Staging in an intercalation compound, with V₁, V₂, V₃, V₄, W and μ

Each gallery of an infinite layered host is empty or full, n = 0 or 1. The energy is the sum over i of w = V₁nᵢ₋₁nᵢ + V₂nᵢ₋₂nᵢ + V₃nᵢ₋₃nᵢ + V₄nᵢ₋₄nᵢ + Wnᵢ₋₂nᵢ₋₁nᵢ − μnᵢ. Bound the least energy per gallery, E₀, over all sequences, for (V₁, V₂, V₃, V₄, W, μ) = (1, 2, 1, 3, 2, 2), (4, 3, −1, −2, −2, 1) and (2, 1, 2, 2, −1, 5).

A sequence is a walk v → v′ on 16 states, the last four symbols, and w(x) is the cost of appending x. For any function u, u(v′) − u(v) telescopes, so E₀ ≥ min [w + u(v′) − u(v)] over all steps. Any cycle's mean cost is an upper bound, and the best u reaches the minimum mean cycle.

For (1, 2, 1, 3, 2, 2), no step is cheaper than appending 1 to 0000, so E₀ ≥ −2. Howard's policy iteration chooses one step p from each state, at first the cheapest. It keeps the best cycle, reroutes the states that miss it, and solves u(v) = w − (cycle mean) + u(v′) along p. The next round takes the steps of least w + u(v′). The table gives each round's p, after rerouting, and its u.

v | w(0) | w(1) | p₁ | u₁
0000 | 0 | −2 | 1 | 0
0001 | 0 | −1 | 1 | 3/2
0010 | 0 | 0 | 0 | 3/2
0011 | 0 | 3 | 0 | 2
0100 | 0 | −1 | 0 | 1
0101 | 0 | 0 | 0 | 2
0110 | 0 | 1 | 0 | 3/2
0111 | 0 | 4 | 0 | 2
1000 | 0 | 1 | 0 | 1/2
1001 | 0 | 2 | 0 | 2
1010 | 0 | 3 | 0 | 3/2
1011 | 0 | 6 | 0 | 2
1100 | 0 | 2 | 0 | 1
1101 | 0 | 3 | 0 | 2
1110 | 0 | 4 | 0 | 3/2
1111 | 0 | 7 | 0 | 2

Round 1: repeating (110000) gives E₀ ≤ −1/2. Take u = u₁. Then no excess Δ = w + u(v′) − u(v) + 1/2 is negative:

v | u | Δ(0) | Δ(1)
0000 | 0 | 1/2 | 0
0001 | 3/2 | 1/2 | 0
0010 | 3/2 | 0 | 1
0011 | 2 | 0 | 7/2
0100 | 1 | 0 | 1/2
0101 | 2 | 0 | 1/2
0110 | 3/2 | 0 | 2
0111 | 2 | 0 | 9/2
1000 | 1/2 | 0 | 5/2
1001 | 2 | 0 | 5/2
1010 | 3/2 | 0 | 4
1011 | 2 | 0 | 13/2
1100 | 1 | 0 | 7/2
1101 | 2 | 0 | 7/2
1110 | 3/2 | 0 | 5
1111 | 2 | 0 | 15/2

Δ vanishes along 0011 → 0110 → 1100 → 1000 → 0000 → 0001 → 0011, which repeats (000011), with spacings 5 and 1, so E₀ = (V₁ − 2μ)/6 = −1/2. No other cycle ties. A cheapest fault, …(000011) 0000011 (000011)…, pays 1/2 on 0000 → 0000. Now vary V₂ alone. As E₀ is concave, certificates at the crossings and limits (not shown) prove the whole table.

a ground state | E₀ | range
(1) | 5 + V₂ | V₂ ≤ −9
(01) | (1 + V₂)/2 | −9 ≤ V₂ ≤ −5
(01011) | 2V₂/5 | −5 ≤ V₂ ≤ −10/3
(00101101) | (V₂ − 2)/4 | −10/3 ≤ V₂ ≤ −2
(00101) | (V₂ − 3)/5 | −2 ≤ V₂ ≤ 1/2
(000011) | −1/2 | V₂ ≥ 1/2

For (4, 3, −1, −2, −2, 1), no step is cheaper than appending 1 to 1100, so E₀ ≥ −1 − 2 − 1 = −4.

v | w(0) | w(1) | p₁ | u₁ | p₂ | u₂ | p₃ | u₃ | p₄ | u₄ | p₅ | u₅
0000 | 0 | −1 | 1 | 1/3 | 1 | −1/4 | 1 | −1/4 | 1 | −1/4 | 1 | −1/4
0001 | 0 | 3 | 0 | 2/3 | 0 | 0 | 0 | 0 | 0 | 0 | 0 | 0
0010 | 0 | 2 | 0 | 0 | 0 | −3/4 | 0 | −3/4 | 0 | −3/4 | 0 | −3/4
0011 | 0 | 4 | 0 | −4/3 | 0 | 0 | 0 | 0 | 0 | −7/4 | 0 | −7/4
0100 | 0 | −2 | 1 | −2/3 | 0 | −3/2 | 0 | −3/2 | 0 | −3/2 | 0 | −3/2
0101 | 0 | 2 | 0 | 2/3 | 0 | 0 | 0 | 0 | 0 | 0 | 0 | 0
0110 | 0 | 1 | 0 | −2 | 0 | −3/4 | 0 | −3/4 | 0 | −5/2 | 0 | −5/2
0111 | 0 | 3 | 0 | 1 | 0 | 0 | 0 | 0 | 0 | −7/4 | 0 | −7/4
1000 | 0 | −3 | 1 | −5/3 | 1 | −9/4 | 1 | −9/4 | 1 | −9/4 | 1 | −9/4
1001 | 0 | 1 | 0 | 2/3 | 1 | 7/4 | 0 | 0 | 0 | 0 | 0 | 0
1010 | 0 | 0 | 0 | 0 | 0 | −3/4 | 0 | −3/4 | 0 | −3/4 | 0 | −3/4
1011 | 0 | 2 | 0 | −4/3 | 0 | 0 | 0 | 0 | 0 | −7/4 | 0 | −7/4
1100 | 0 | −4 | 1 | −8/3 | 0 | −3/2 | 0 | −3/2 | 1 | −13/4 | 1 | −13/4
1101 | 0 | 0 | 0 | 2/3 | 1 | 3/4 | 0 | 0 | 0 | 0 | 1 | −1
1110 | 0 | −1 | 1 | 1/3 | 0 | −3/4 | 0 | −3/4 | 0 | −5/2 | 0 | −5/2
1111 | 0 | 1 | 0 | 1 | 0 | 0 | 0 | 0 | 0 | −7/4 | 0 | −7/4

Gaps are relative to the full range of the energy per gallery, from the minimum to the maximum mean cycle, 15/8.
Round 1: repeating (010) gives E₀ ≤ −2/3. The worst step, 1110 → 1100, gives E₀ ≥ −8/3 − 1/3 = −3, a gap of 124%.
Round 2: repeating (0001) gives E₀ ≤ −3/4. The worst step, 1001 → 0010, gives E₀ ≥ −3/4 − 7/4 = −5/2, a gap of 93%.
Round 3: repeating (0001) gives E₀ ≤ −3/4. The worst step, 1100 → 1001, gives E₀ ≥ −4 + 3/2 = −5/2, a gap of 93%.
Round 4: repeating (0001) gives E₀ ≤ −3/4. The worst step, 1101 → 1011, gives E₀ ≥ −7/4, a gap of 53%.
Round 5: repeating (0001) gives E₀ ≤ −3/4. Take u = u₅. Then no excess Δ = w + u(v′) − u(v) + 3/4 is negative:

v | u | Δ(0) | Δ(1)
0000 | −1/4 | 3/4 | 0
0001 | 0 | 0 | 2
0010 | −3/4 | 0 | 7/2
0011 | −7/4 | 0 | 19/4
0100 | −3/2 | 0 | 1/4
0101 | 0 | 0 | 1
0110 | −5/2 | 0 | 13/4
0111 | −7/4 | 0 | 15/4
1000 | −9/4 | 11/4 | 0
1001 | 0 | 0 | 0
1010 | −3/4 | 0 | 3/2
1011 | −7/4 | 0 | 11/4
1100 | −13/4 | 7/4 | 0
1101 | −1 | 1 | 0
1110 | −5/2 | 0 | 5/4
1111 | −7/4 | 0 | 7/4

Δ vanishes along 0001 → 0010 → 0100 → 1000 → 0001, which repeats (0001), which is stage 4, so E₀ = (V₄ − μ)/4 = −3/4. The only other such cycle, (0011), shares no state with it, so there is no residual entropy. Now vary μ alone.

a ground state | E₀ | range
(0) | 0 | μ ≤ −2
(0001) | (−2 − μ)/4 | −2 ≤ μ ≤ 1
(0011) | (−1 − 2μ)/4 | 1 ≤ μ ≤ 9/2
(1) | 2 − μ | μ ≥ 9/2

For (2, 1, 2, 2, −1, 5), no step is cheaper than appending 1 to 0000, so E₀ ≥ −5.

v | w(0) | w(1) | p₁ | u₁ | p₂ | u₂ | p₃ | u₃ | p₄ | u₄
0000 | 0 | −5 | 1 | −6 | 1 | 0 | 1 | 0 | 1 | 0
0001 | 0 | −3 | 1 | −2 | 1 | 7/2 | 1 | 24/7 | 1 | 24/7
0010 | 0 | −4 | 1 | −1 | 1 | 5 | 0 | 33/7 | 1 | 27/7
0011 | 0 | −3 | 1 | 0 | 1 | 5 | 1 | 34/7 | 1 | 34/7
0100 | 0 | −3 | 1 | −2 | 0 | 3 | 0 | 22/7 | 0 | 22/7
0101 | 0 | −1 | 1 | 2 | 1 | 15/2 | 0 | 44/7 | 0 | 44/7
0110 | 0 | −2 | 1 | 1 | 1 | 11/2 | 0 | 33/7 | 0 | 33/7
0111 | 0 | −1 | 1 | 2 | 1 | 13/2 | 0 | 44/7 | 0 | 44/7
1000 | 0 | −3 | 1 | −4 | 0 | 3/2 | 0 | 11/7 | 0 | 11/7
1001 | 0 | −1 | 1 | 0 | 1 | 11/2 | 1 | 38/7 | 1 | 38/7
1010 | 0 | −2 | 1 | 1 | 0 | 9/2 | 0 | 33/7 | 0 | 33/7
1011 | 0 | −1 | 1 | 2 | 1 | 7 | 1 | 48/7 | 0 | 44/7
1100 | 0 | −1 | 1 | 0 | 0 | 3 | 0 | 22/7 | 0 | 22/7
1101 | 0 | 1 | 0 | 2 | 0 | 6 | 0 | 44/7 | 0 | 44/7
1110 | 0 | 0 | 0 | 1 | 0 | 9/2 | 0 | 33/7 | 0 | 33/7
1111 | 0 | 1 | 0 | 2 | 0 | 6 | 0 | 44/7 | 0 | 44/7

Gaps are relative to the full range, 18/7.
Round 1: repeating (110011) gives E₀ ≤ −1. The worst step, 1100 → 1000, gives E₀ ≥ −4, a gap of 117%.
Round 2: repeating (11110000) gives E₀ ≤ −3/2. The worst step, 0101 → 1010, gives E₀ ≥ 9/2 − 15/2 = −3, a gap of 58%.
Round 3: repeating (1110000) gives E₀ ≤ −11/7. The worst step, 0010 → 0101, gives E₀ ≥ −4 + 44/7 − 33/7 = −17/7, a gap of 33%.
Round 4: repeating (1110000) gives E₀ ≤ −11/7. Take u = u₄. Then no excess Δ = w + u(v′) − u(v) + 11/7 is negative:

v | u | Δ(0) | Δ(1)
0000 | 0 | 11/7 | 0
0001 | 24/7 | 2 | 0
0010 | 27/7 | 6/7 | 0
0011 | 34/7 | 10/7 | 0
0100 | 22/7 | 0 | 6/7
0101 | 44/7 | 0 | 4/7
0110 | 33/7 | 0 | 8/7
0111 | 44/7 | 0 | 4/7
1000 | 11/7 | 0 | 3/7
1001 | 38/7 | 0 | 0
1010 | 33/7 | 0 | 8/7
1011 | 44/7 | 0 | 4/7
1100 | 22/7 | 0 | 20/7
1101 | 44/7 | 0 | 18/7
1110 | 33/7 | 0 | 22/7
1111 | 44/7 | 0 | 18/7

Δ vanishes along 0111 → 1110 → 1100 → 1000 → 0000 → 0001 → 0011 → 0111, which repeats (0000111), with spacings 5, 1 and 1, so E₀ = (2V₁ + V₂ + W − 3μ)/7 = −11/7. No other cycle ties. A cheapest fault, …(0000111) 000111 (0000111)…, pays 3/7 on 1000 → 0001. Now vary μ alone.

a ground state | E₀ | range
(0) | 0 | μ ≤ 0
(00001) | −μ/5 | 0 ≤ μ ≤ 5/3
(0000101) | (1 − 2μ)/7 | 5/3 ≤ μ ≤ 3
(0000111) | (4 − 3μ)/7 | 3 ≤ μ ≤ 6
(0001111) | (10 − 4μ)/7 | 6 ≤ μ ≤ 19/2
(001111) | (7 − 2μ)/3 | 19/2 ≤ μ ≤ 11
(1) | 6 − μ | μ ≥ 11